Is there a gap in a qutrit chain with the moves 01 ↔ 02, 11 ↔ 12 and 21 ↔ 22?

Each site of an infinite chain has the states |0⟩, |1⟩, |2⟩, and H = Σhᵢ, where hᵢ acts on 2 consecutive sites as P₁ + 3P₂ + 3P₃, with orthogonal projectors on
P₁: |01⟩ − |02⟩
P₂: |11⟩ − |12⟩
P₃: |21⟩ − 2|22⟩
Bound Δ, the infimum of the positive spectrum over all finite defects and domain walls between zero-energy states.

All bounds are rounded outwards (lower ones down, upper ones up). The percentage width comes from the printed bounds.

The moves conserve the count N(1) + N(2). Up to period 3, the repeating pattern on which no term acts is 0.

Upper bounds. H maps a finite defect in such patterns only to other shapes and positions of it, and any positive level among these is at least Δ. A search of hundreds of defects for low levels gave these examples:
- …000 1 000… and …000 2 000… form a closed class, which stays in place. On it 2H = [[1,−1], [−1,1]]. Here there is 1 zero mode, and the next level is 1.
- …000 11 000…, …000 21 000…, …000 12 000… and …000 22 000… form a closed class, which stays in place. On it 10H = [[20,−5,−15,0], [−5,11,0,−12], [−15,0,20,−5], [0,−12,−5,29]]. Here the lowest level is at most 0.0193373, a root of 40x⁴ − 320x³ + 760x² − 480x + 9.

On 3 sites, h₁+h₂ splits the strings on which it acts into connected classes:
001 002 (and 3 more with this spectrum): [[1,−1], [−1,1]]/2, eigenvalues 0, 1
011 012 021 022: [[20,−15,−5,0], [−15,20,0,−5], [−5,0,11,−12], [0,−5,−12,29]]/10, characteristic polynomial 40x⁴ − 320x³ + 760x² − 480x + 9, eigenvalues 0.0193, 0.962, 3.04, 3.98
110 120 (and 1 more with this spectrum): [[3,−3], [−3,3]]/2, eigenvalues 0, 3
111 112 121 122: [[30,−15,−15,0], [−15,30,0,−15], [−15,0,21,−12], [0,−15,−12,39]]/10, characteristic polynomial 40x⁴ − 480x³ + 1800x² − 2160x + 81, eigenvalues 0.0387, 2.52, 3.48, 5.96
211 212 221 222: [[21,−15,−12,0], [−15,21,0,−12], [−12,0,30,−12], [0,−12,−12,48]]/10, characteristic polynomial 125x⁴ − 1500x³ + 5625x² − 6750x + 162, eigenvalues 0.0245, 2.62, 3.38, 5.98

Lower bounds. Let εₘ be the least nonzero level of m consecutive terms with open ends. Terms more than 1 apart commute, so their products are ≥ 0, and ‖h‖ ≤ 3. Squaring the block and adding its translates, as Knabe did, then gives Δ ≥ (mεₘ − 3)/(m − 1), which no length below makes positive. More flexibly, a semidefinite program makes Σᵢⱼhᵢhⱼ/(m − |i − j|) − γΣhᵢ/m + Y⊗1 − 1⊗Y ≥ 0 on the block, where Y acts on the excited states of m − 1 terms, within each class of strings that they connect. Over all translates Y cancels and only distant products are missing, so H² ≥ γH and Δ ≥ γ.
m | largest matrix | εₘ ≥ | in the class of | unknowns in Y | γ | seconds
2 | 4 | 0.0193 | 011 | 3 | fails (≈ −2.9) | 0.02
3 | 8 | 0.0193 | 0011 | 36 | 0.0193372 | 0.09
4 | 16 | 0.0193 | 00011 | – | not run | 0.03
5 | 32 | 0.0193 | 000011 | – | not run | 0.07
6 | 64 | 0.0193 | 0000011 | – | not run | 0.2
7 | 128 | 0.0193 | 00000011 | – | not run | 0.5

What mattered at m = 3. Each version of that inequality is limited by a worst block state (uncertified), whose products at distance 0, 1, … add up to about the best γ, in units of its energy. With Y = 0 it has 50, 50, ≈0% of its energy on successive terms, whereas Y forces equal shares.
version | % of its energy in the leading parts of h | products by distance | γ
Y = 0 | P₃: 90, P₂: 10 | 3.000, −4.463, ≈0 | none
no products beyond distance 1 | P₁: 75.2, P₂: 12.4, P₃: 12.4 | 1.4951, −1.4758 | 0.0193372
full | P₁: 75.2, P₂: 12.4, P₃: 12.4 | 1.4951, −1.4758, ≈0 | 0.0193372

So 0.0193372 ≤ Δ ≤ 0.0193373, a width of under 0.001% of the upper bound.